²⁸Si in Elliott's model with spin–orbit coupling: Casimir bounds

²⁸Si is modelled as six protons and six neutrons in the sd shell, a finite basis of six oscillator orbitals, outside ¹⁶O. In MeV,
H = −0.02 Q·Q − 2 Σl·s,
where Q = Σ √(16π/5) r²Y₂ is Elliott's quadrupole operator within the shell (oscillator length 1), and Σl·s is the spin–orbit coupling. Bound the ground-state energy E.

Bounds are rounded outwards (lower ones down, upper ones up). Gaps come from the printed numbers.

E is at least the sum of the terms' separate minima, which group theory bounds. Q·Q = 4C − 3L(L + 1) ≤ 4C, with the SU(3) Casimir C = λ² + μ² + λμ + 3λ + 3μ. The orbital symmetry is a Young diagram of 12 boxes, with at most four columns (for the four spin–isospin states). Its greatest C comes from giving its rows to orbitals (n_z, n_x, n_y) in an extreme order, with λ = Σ(n_z − n_x) and μ = Σ(n_x − n_y). For [4 4 4],
4·(2,0,0) + 4·(1,1,0) + 4·(1,0,1) = (16, 4, 4), so (λ, μ) = (12, 0) and C = 180.
Another order gives 4·(2,0,0) + 4·(1,1,0) + 4·(0,2,0) = (12, 12, 0), so (λ, μ) = (0, 12) and C = 180.
The best eight of the 18 diagrams are:
diagram | quanta | (λ, μ) | C | −0.08 C
[4 4 4] | (16, 4, 4) | (12, 0) | 180 | −14.4
[4 4 3 1] | 4·(2,0,0) + 4·(1,1,0) + 3·(1,0,1) + (0,2,0) = (15, 6, 3) | (9, 3) | 153 | −12.24
[4 4 2 2] | 4·(2,0,0) + 4·(1,1,0) + 2·(1,0,1) + 2·(0,2,0) = (14, 8, 2) | (6, 6) | 144 | −11.52
[4 4 2 1 1] | 4·(2,0,0) + 4·(1,1,0) + 2·(1,0,1) + (0,2,0) + (0,1,1) = (14, 7, 3) | (7, 4) | 126 | −10.08
[4 3 3 2] | 4·(2,0,0) + 3·(1,1,0) + 3·(1,0,1) + 2·(0,2,0) = (14, 7, 3) | (7, 4) | 126 | −10.08
[4 3 3 1 1] | 4·(2,0,0) + 3·(1,1,0) + 3·(1,0,1) + (0,2,0) + (0,1,1) = (14, 6, 4) | (8, 2) | 114 | −9.12
[4 3 2 2 1] | 4·(2,0,0) + 3·(1,1,0) + 2·(1,0,1) + 2·(0,2,0) + (0,1,1) = (13, 8, 3) | (5, 5) | 105 | −8.4
[4 4 1 1 1 1] | 4·(2,0,0) + 4·(1,1,0) + (1,0,1) + (0,2,0) + (0,1,1) + (0,0,2) = (13, 7, 4) | (6, 3) | 90 | −7.2

Next, l·s is 1 in d5/2, 0 in s1/2 and −3/2 in d3/2. Filling in that order with protons and with neutrons, Σl·s ≤ 2·[6·1] = 12. Together, E ≥ −14.4 − 2·12 = −38.4 MeV.

The density-matrix conditions DQG (⟨O†O⟩ ≥ 0 for O quadratic in the nucleon operators) and T1, T2 (⟨O†O + OO†⟩ ≥ 0 for cubic O) treat the terms together. The caps Q·Q ≤ 720 and Σl·s ≤ 12 can be added to them. Gaps to the best upper bound are shares of the quadrupole energy's cap, 14.4 MeV, and the relaxations' means are uncertified.
method | bound | gap | ⟨Q·Q⟩ | ⟨Σl·s⟩ | time
separate minima | ≥ −38.40 | 76% | – | – | –
DQG | ≥ −27.86 | 2.9% | 357.86 | 10.35 | 80 ms
DQG, caps | ≥ −27.86 | 2.9% | 357.86 | 10.35 | 80 ms
DQG, T1, T2 | ≥ −27.50 | 0.42% | 259.69 | 11.15 | 0.9 s
DQG, T1, T2, caps | ≥ −27.50 | 0.42% | 259.69 | 11.15 | 0.9 s
Hartree–Fock | ≤ −26.59 | – | 129.60 | 12.00 | 80 ms
diagonalization | ≤ −27.44 | – | 243.77 | 11.28 | 8 s

With T1 and T2, the caps add nothing to these digits. In the best trial state, the terms fall short of their caps by 0.02·(720 − 243.77) ≈ 9.52 MeV (Q·Q) and 2·(12 − 11.28) ≈ 1.44 MeV (Σl·s). In all, −27.50 ≤ E ≤ −27.44 MeV, with the lower bound from the row for DQG, T1 and T2, whose own certificate isn't printed.